The three lowest ³S levels of O⁶⁺, with all forces screened at κ = 0.02

Two electrons move in continuous space around a fixed nucleus of charge 8. In atomic units,
H = p₁²/2 + p₂²/2 − 8exp(−0.02r₁)/r₁ − 8exp(−0.02r₂)/r₂ + exp(−0.02r₁₂)/r₁₂.
The ³S sector has L = 0, even parity and antisymmetry in the positions of 1 and 2. Its continuum starts at E∞, the screened 1s energy of O⁷⁺. Enclose its lowest levels E₁ ≤ E₂ ≤ E₃, relative to the binding energies Bₖ = E∞ − Eₖ, taking the bound on E₄ from a homotopy.

Bounds and the final ranges are rounded outwards (lower ends down, upper ends up), but Ritz values along the path to the nearest. Gaps, shortfalls and margins come from the printed numbers, unless stated otherwise.

The start. Dropping exp(−0.02r₁₂)/r₁₂ leaves H(0), two electrons in −8exp(−0.02r)/r. Counting nodes in interval arithmetic gives −31.840299502 ≤ E∞ ≤ −31.840299501. Every other orbital lies above −7.9, and twice that exceeds E∞, so below E∞ one electron stays in 1s. Screening raises a level by between 0 and 0.16:
orbital | Coulomb | screened ≥ | Coulomb + 0.16
2s | −8.0000 | −7.8413 | −7.8400
3s | −3.5556 | −3.3983 | −3.3956
4s | −2.0000 | −1.8448 | −1.8400
5s | −1.2800 | −1.1274 | −1.1200
6s | −0.8889 | −0.7393 | −0.7289
7s | −0.6531 | −0.5069 | −0.4931
8s | −0.5000 | −0.3578 | −0.3400
9s | −0.3951 | −0.2571 | −0.2351
Adding E∞, the lowest ³S levels of H(0) are at least −39.682 (1s2s), −35.239 (1s3s), −33.686 (1s4s), −32.968 (1s5s), −32.580 (1s6s), −32.348 (1s7s), −32.199 (1s8s) and −32.098 (1s9s).

The homotopy. H(t) = H(0) + t exp(−0.02r₁₂)/r₁₂ increases with t, so a lower bound on a level holds for all later t. Each step picks a t at which level j is still under the known bound ρ on level j + 1, and bounds level j by Temple's inequality, Eⱼ ≥ ⟨H⟩ − σ²/(ρ − ⟨H⟩), for a function of 99 terms with variance σ². It starts from H(0)'s level 5, and rounds each bound down:
t | known | ⟨H(t)⟩ | σ² | new
1 | E₅ ≥ −32.58 | −32.7116 | 4.56e-5 | E₄ ≥ −32.712
So the index falls from 5 to 4, and that level's Ritz value at t = 1 is −32.712.

The lowest Ritz values along the path, in the homotopy's space of 99 terms:
t | E₁ | E₂ | E₃ | E₄
0 | −39.681 | −35.239 | −33.685 | −32.968
0.25 | −39.314 | −35.058 | −33.581 | −32.901
0.5 | −38.952 | −34.882 | −33.479 | −32.836
0.75 | −38.596 | −34.709 | −33.380 | −32.773
1 | −38.246 | −34.541 | −33.284 | −32.712

Temple and Lehmann. Take the bound on E₄ as ρ = −32.712. No level lies between E₃ and ρ, so (H − E₃)(H + 32.712) ≥ 0. Any ψ with ⟨H⟩ < −32.712 and variance σ² then gives E₃ ≥ ⟨H⟩ − σ²/(−32.712 − ⟨H⟩). Temple's bound uses the third Rayleigh–Ritz function, and Lehmann's the function that maximizes the right-hand side, among
ψ = P(Ω) exp(−8r₁ − 1.8r₂) + P(Ω − 2) exp(−12r₁ − 12r₂) − (1 ↔ 2),
where each P(n) is any polynomial of degree n in r₁, r₂, r₁₂ (absent for n < 0). The table gives the Ritz upper bound, that function's variance, the two lower bounds, and the gap from Lehmann to Ritz.
Ω | terms | Ritz | σ² | Temple | Lehmann | gap/B₃ | seconds
1 | 4 | 0.4 | 631 | – | – | – | 0.01
2 | 10 | −30.9 | 221 | – | – | – | 0.02
3 | 21 | −33.28387 | 0.00294 | −33.2891 | −33.2871 | 0.0022 | 0.06
4 | 38 | −33.28393 | 0.00162 | −33.2868 | −33.28458 | 4.5e-4 | 0.2
5 | 63 | −33.283946 | 2.51e-4 | −33.28439 | −33.28410 | 1.1e-4 | 0.5
6 | 97 | −33.283946 | 6.13e-5 | −33.28406 | −33.283981 | 2.4e-5 | 1
7 | 142 | −33.2839468 | 1.20e-5 | −33.283968 | −33.2839521 | 3.7e-6 | 2
8 | 199 | −33.28394690 | 1.72e-6 | −33.2839500 | −33.28394763 | 5.1e-7 | 5
Up to Ω = 2 the Ritz value exceeds −32.712, so no lower bound is given. Interval arithmetic certifies −33.28394763 ≤ E₃ ≤ −33.28394690, and the upper bound gives the scale B₃ ≈ 1.444.

A certificate of 10 terms:
ψ = (1 − 6.267r₂ − 0.1165r₁₂ + 8.058r₂² − 0.0003009r₁r₁₂ + 0.1005r₁₂² − 2.506r₂³ − 0.03124r₁₂³ + 0.003959r₂r₁₂³) exp(−8r₁ − 1.8r₂) + (1.201r₂r₁₂) exp(−12r₁ − 12r₂) − (1 ↔ 2)
has ⟨H⟩ ≈ −33.28385 and σ² ≈ 0.00182. Subtracting 0.00182/0.57185 gives E₃ ≥ −33.2871, which is 0.0022 B₃ short of the upper bound. Refitting without each term in turn, with unrounded coefficients, multiplies the shortfall by 310, 340, 5.1, 360, 1.0, 2.8, 400, 1.7, 1.2, 1.8.

Where the slack in E₃ is. By quadrature, each range of the larger distance holds these shares of the Ritz function's probability and variance:
max(r₁, r₂) | probability at Ω = 6 | σ² at Ω = 3 | σ² at Ω = 6
below 0.06 | < 0.1% | 0.3% | 0.6%
0.06 to 0.5 | 1.7% | 50.9% | 65.1%
0.5 to 3 | 28.7% | 41.7% | 30.9%
3 to 8 | 69.6% | 7.1% | 3.3%
above 8 | < 0.1% | < 0.1% | 0.1%

Level 2. The lower bound on E₃, rounded down, now serves as ρ = −33.29, with
ψ = P(Ω) exp(−8r₁ − 2.3r₂) + P(Ω − 2) exp(−12r₁ − 12r₂) − (1 ↔ 2).
Ω | terms | Ritz | σ² | Temple | Lehmann | gap/B₂ | seconds
1 | 4 | −32.4 | 212 | – | – | – | 0.02
2 | 10 | −34.536 | 0.232 | −34.73 | −34.556 | 0.0074 | 0.03
3 | 21 | −34.54122 | 0.00436 | −34.5448 | −34.5426 | 5.1e-4 | 0.08
4 | 38 | −34.54126 | 4.43e-4 | −34.54162 | −34.54149 | 8.5e-5 | 0.2
5 | 63 | −34.541264 | 1.85e-4 | −34.54142 | −34.541313 | 1.8e-5 | 0.5
6 | 97 | −34.5412644 | 3.71e-5 | −34.541295 | −34.541275 | 3.9e-6 | 1
7 | 142 | −34.5412644 | 6.01e-6 | −34.5412693 | −34.5412659 | 5.6e-7 | 3
Up to Ω = 1 the Ritz value exceeds −33.29, so no lower bound is given. At Ω = 2, by the unrounded values, Lehmann gives up about 0.0027 in ⟨H⟩ to cut σ² from 0.232 to 0.0269. So −34.5412659 ≤ E₂ ≤ −34.5412644, and the upper bound gives the scale B₂ ≈ 2.701.

A certificate of 9 terms:
ψ = (1 − 5.78r₂ − 0.133r₁₂ + 5.45r₂² − 0.00246r₁r₁₂ + 0.0917r₁₂² − 0.454r₂³ − 0.0163r₁₂³) exp(−8r₁ − 2.3r₂) + (1.36r₂r₁₂) exp(−12r₁ − 12r₂) − (1 ↔ 2)
has ⟨H⟩ ≈ −34.54109 and σ² ≈ 0.00451. Subtracting 0.00451/1.25109 gives E₂ ≥ −34.5447, which is 0.0013 B₂ short of the upper bound. Refitted without each term in turn, the shortfall grows by factors of 40, 50, 4.9, 28, 1.0, 2.4, 2.7, 1.4, 1.9.

Uncertified moments of three trial functions for E₂, where a cusp is the mean logarithmic slope of ψ at contact:
function | Ritz, Ω = 2 | Lehmann, Ω = 2 | Ritz, Ω = 7
⟨r₁⟩ = ⟨r₂⟩ | 1.052 | 1.064 | 1.020
⟨r₁₂⟩ | 1.929 | 1.953 | 1.866
⟨1/r₁₂⟩ | 0.6595 | 0.6414 | 0.6840
cusp in r₁ (Kato's value: −8) | −7.987 | −8.001 | −8.000

Level 1. The lower bound on E₂, rounded down, now serves as ρ = −34.55, with
ψ = P(Ω) exp(−8r₁ − 4.5r₂) + P(Ω − 2) exp(−12r₁ − 12r₂) − (1 ↔ 2).
Ω | terms | Ritz | σ² | Temple | Lehmann | gap/B₁ | seconds
0 | 1 | −33.2 | 547 | – | – | – | 0.02
1 | 4 | −38.10 | 10.5 | −41.1 | −38.61 | 0.080 | 0.04
2 | 10 | −38.241 | 0.464 | −38.37 | −38.252 | 0.0017 | 0.06
3 | 21 | −38.24597 | 0.0173 | −38.2507 | −38.24619 | 3.4e-5 | 0.2
4 | 38 | −38.2460622 | 1.844e-4 | −38.246113 | −38.246075 | 2.0e-6 | 0.3
Up to Ω = 0 the Ritz value exceeds −34.55, so no lower bound is given. At Ω = 2, by the unrounded values, Lehmann gives up about 0.011 in ⟨H⟩ to cut σ² from 0.464 to 0.0788. So −38.246075 ≤ E₁ ≤ −38.2460622, and the upper bound gives the scale B₁ ≈ 6.406.

A certificate of 8 terms:
ψ = (1 − 3.62r₂ − 0.141r₁ + 0.458r₁r₂ − 0.447r₂r₁₂ − 0.367r₁r₁₂ + 0.161r₁₂² − 2.41r₂³) exp(−8r₁ − 4.5r₂) − (1 ↔ 2)
has ⟨H⟩ ≈ −38.24577 and σ² ≈ 0.00582. Subtracting 0.00582/3.69577 gives E₁ ≥ −38.2474, which is 2.1e-4 B₁ short of the upper bound. Refitted without each term in turn, the shortfall grows by factors of 57, 180, 1.5, 3.3, 11, 4.7, 4.2, 140.

What mattered for E₁. With the space at Ω = 3 restricted in one way at a time, the unrounded bounds lie this far from the unrounded Ritz value at Ω = 4, in units of B₁:
restriction | terms | Ritz above | Lehmann below
full space | 21 | 1.3e-5 | 1.9e-5
without exp(−12r₁ − 12r₂) | 20 | 1.8e-5 | 2.6e-5
no r₁₂ in P | 11 | 3.0e-4 | 0.0046
even powers of r₁₂ in P | 14 | 4.5e-5 | 0.0014
P linear in r₁₂ | 17 | 1.8e-5 | 1.9e-4
P quadratic in r₁₂ | 20 | 1.3e-5 | 3.0e-5

What the starting level buys:
start at t = 0 | steps in t | E₄ ≥ | margin over E₃'s upper bound, in B₃
E₄ ≥ −32.968 | none | −32.968 | 0.22
E₅ ≥ −32.58 | 1 | −32.712 | 0.40
E₆ ≥ −32.348 | 1, 1 | −32.712 | 0.40
E₇ ≥ −32.199 | 1, 1, 1 | −32.712 | 0.40
E₈ ≥ −32.098 | 1, 1, 1, 1 | −32.712 | 0.40

What follows. One unit of energy is about 27.211 eV, and the approximate values come from the lower ends. The last 2 columns show how far each lower bound falls short of the best upper one, divided by that level's scale.
k | Bₖ | ≈ Bₖ in eV | H(0) | Lehmann
1 | 6.4057626 to 6.4057755 | 174 | 0.22 | 2.0e-6
2 | 2.7009648 to 2.7009664 | 73.5 | 0.26 | 5.6e-7
3 | 1.44364739 to 1.44364813 | 39.3 | 0.28 | 5.1e-7
The fourth ³S level is bound by at most 0.88.